The best order of 6 unequal ions in a linear harmonic trap

6 classical particles move on the x axis: 1 of kind A (charge q = 1, trap energy 0.5x²), 3 of kind B (charge q = 2, trap energy 0.5x²), 1 of kind C (charge q = 3, trap energy 0.5x²) and 1 of kind D (charge q = 4, trap energy 0.5x²). A pair at distance r adds qq′/r. Find the order in the ground state, and enclose its energy E₀.

Bounds, including the cost of other orders, are rounded outwards (lower ones down, upper ones up), and the closest rival's energy down and its slack up. Percentages come from the printed bounds.

Clusters first. Write each trap energy as kx²/2. The k total 6, so Lagrange's identity bounds the trap energy below by Σ_pairs kk′r²/12, and each pair can be minimized alone.
pair | number | energy | best r | minimum
AB | 3 | (1/12)r² + 2/r | 2.289 | 1.3104
AC | 1 | (1/12)r² + 3/r | 2.621 | 1.7171
AD | 1 | (1/12)r² + 4/r | 2.884 | 2.0801
BB | 3 | (1/12)r² + 4/r | 2.884 | 2.0801
BC | 3 | (1/12)r² + 6/r | 3.302 | 2.7257
BD | 3 | (1/12)r² + 8/r | 3.634 | 3.3019
CD | 1 | (1/12)r² + 12/r | 4.16 | 4.3267
So E₀ ≥ 36.37. The sum of a triple's three such pair energies has the minimum (certified as below) BAB 4.953 (×3), BAC 5.980 (×3), BAD 6.900 (×3), CAD 8.282 (×1), BBB 6.962 (×1), BBC 8.258 (×3), BBD 9.413 (×3), CBD 11.031 (×3). Each pair lies in 4 triples, and dividing the total by 4 gives E₀ ≥ 38.71. The 15 clusters of 4, divided by 6, give 41.11. The 6 clusters of 5, divided by 4, give 42.84.

In a fixed order each pair energy is convex in x′ − x, so it lies above its tangent at trial positions, a constant force qq′/r². The particles then decouple. With G the net force on one from the others, minimizing kx²/2 − Gx gives E ≥ E_trial − Σ (kx − G)²/(2k) for that whole order. Take CBBABD at −3.41, −1.69, −0.45, 0.5, 1.53, 3.52. For each later particle, a row gives the distance, the pair energy and the force on that particle.
C₁ | 1.72, 3.488372, 2.0281 | 2.96, 2.027027, 0.6848 | 3.91, 0.767263, 0.1962 | 4.94, 1.214575, 0.2459 | 6.93, 1.731602, 0.2499
B₂ | 1.24, 3.225806, 2.6015 | 2.19, 0.913242, 0.417 | 3.22, 1.242236, 0.3858 | 5.21, 1.535509, 0.2947
B₃ | 0.95, 2.105263, 2.2161 | 1.98, 2.020202, 1.0203 | 3.97, 2.015113, 0.5076
A₄ | 1.03, 1.941748, 1.8852 | 3.02, 1.324503, 0.4386
B₅ | 1.99, 4.020101, 2.0202
particle | G | kx | slack
C₁ | −3.4049 | −3.41 | 1.3×10⁻⁵
B₂ | −1.6709 | −1.69 | 0.00018
B₃ | −0.4577 | −0.45 | 3.0×10⁻⁵
A₄ | 0.5055 | 0.5 | 1.5×10⁻⁵
B₅ | 1.517 | 1.53 | 8.5×10⁻⁵
D₆ | 3.511 | 3.52 | 4.1×10⁻⁵
The rows' pair energies sum to 9.228839 + 6.916793 + 6.140578 + 3.266251 + 4.020101, and the trap adds 14.834000. The minimum for CBBABD is therefore in [44.40619, 44.40657].

trial for CBBABD | lower | upper | gap/E₀
equal spacing 1.4 from −3.5, matched to the equilibrium | 30 | 47 | 38%
equilibrium rounded to 0.1 | 44.11 | 44.43 | 0.72%
equilibrium rounded to 0.01 | 44.40619 | 44.40657 | 0.00086%
equilibrium rounded to 0.001 | 44.406478 | 44.406496 | 4.1×10⁻⁵%
Measured from the final upper bound, the cluster bounds leave 18%, 13%, 7.4% and 3.5%.

The closest rival, CBABBD, taken at −3.34, −1.61, −0.59, 0.36, 1.6, 3.58, has the unbalanced forces 0.004, −0.023, 0.046, −0.048, 0.012, 0.01, so it can't go below its energy less its slack, 44.4375 − 0.0027 = 44.4348. Certifying all 60 orders (up to reflection) at their equilibria, in interval arithmetic, took 0.1 s. The table has the lowest 14 and the highest two.
rank | order | spacings | E, at least
1 | CBBABD | 1.72, 1.24, 0.95, 1.03, 1.99 | 44.406493
2 | CBABBD | 1.73, 1.02, 0.94, 1.24, 1.98 | 44.4373
3 | CBBBAD | 1.71, 1.23, 1.18, 0.96, 1.78 | 44.981
4 | CABBBD | 1.52, 0.95, 1.18, 1.24, 1.98 | 45.075
5 | BCABBD | 1.56, 1.22, 0.95, 1.24, 1.98 | 45.77
6 | BCBABD | 1.55, 1.44, 0.95, 1.03, 1.99 | 45.78
7 | BBBACD | 1.40, 1.22, 0.96, 1.21, 2.17 | 45.94
8 | BBABCD | 1.40, 1.01, 0.93, 1.44, 2.16 | 46.09
9 | BBCABD | 1.39, 1.39, 1.11, 1.04, 1.99 | 46.32
10 | BCBBAD | 1.54, 1.44, 1.18, 0.96, 1.78 | 46.38
11 | BBACBD | 1.40, 1.02, 1.09, 1.42, 1.98 | 46.45
12 | BABBCD | 1.21, 0.92, 1.17, 1.44, 2.15 | 46.82
13 | BBBCAD | 1.38, 1.22, 1.36, 1.11, 1.79 | 46.94
14 | BDABBC | 1.69, 1.38, 0.97, 1.23, 1.71 | 46.96
59 | ABDCBB | 0.93, 1.46, 1.71, 1.36, 1.36 | 52.65
60 | ABCDBB | 0.93, 1.32, 1.71, 1.50, 1.36 | 52.71
The first equilibrium's energy is at most 44.406494. So 44.406493 ≤ E₀ ≤ 44.406494, and the ground state is CBBABD. Any inequivalent order costs at least 0.030 more, about 0.068% of E₀.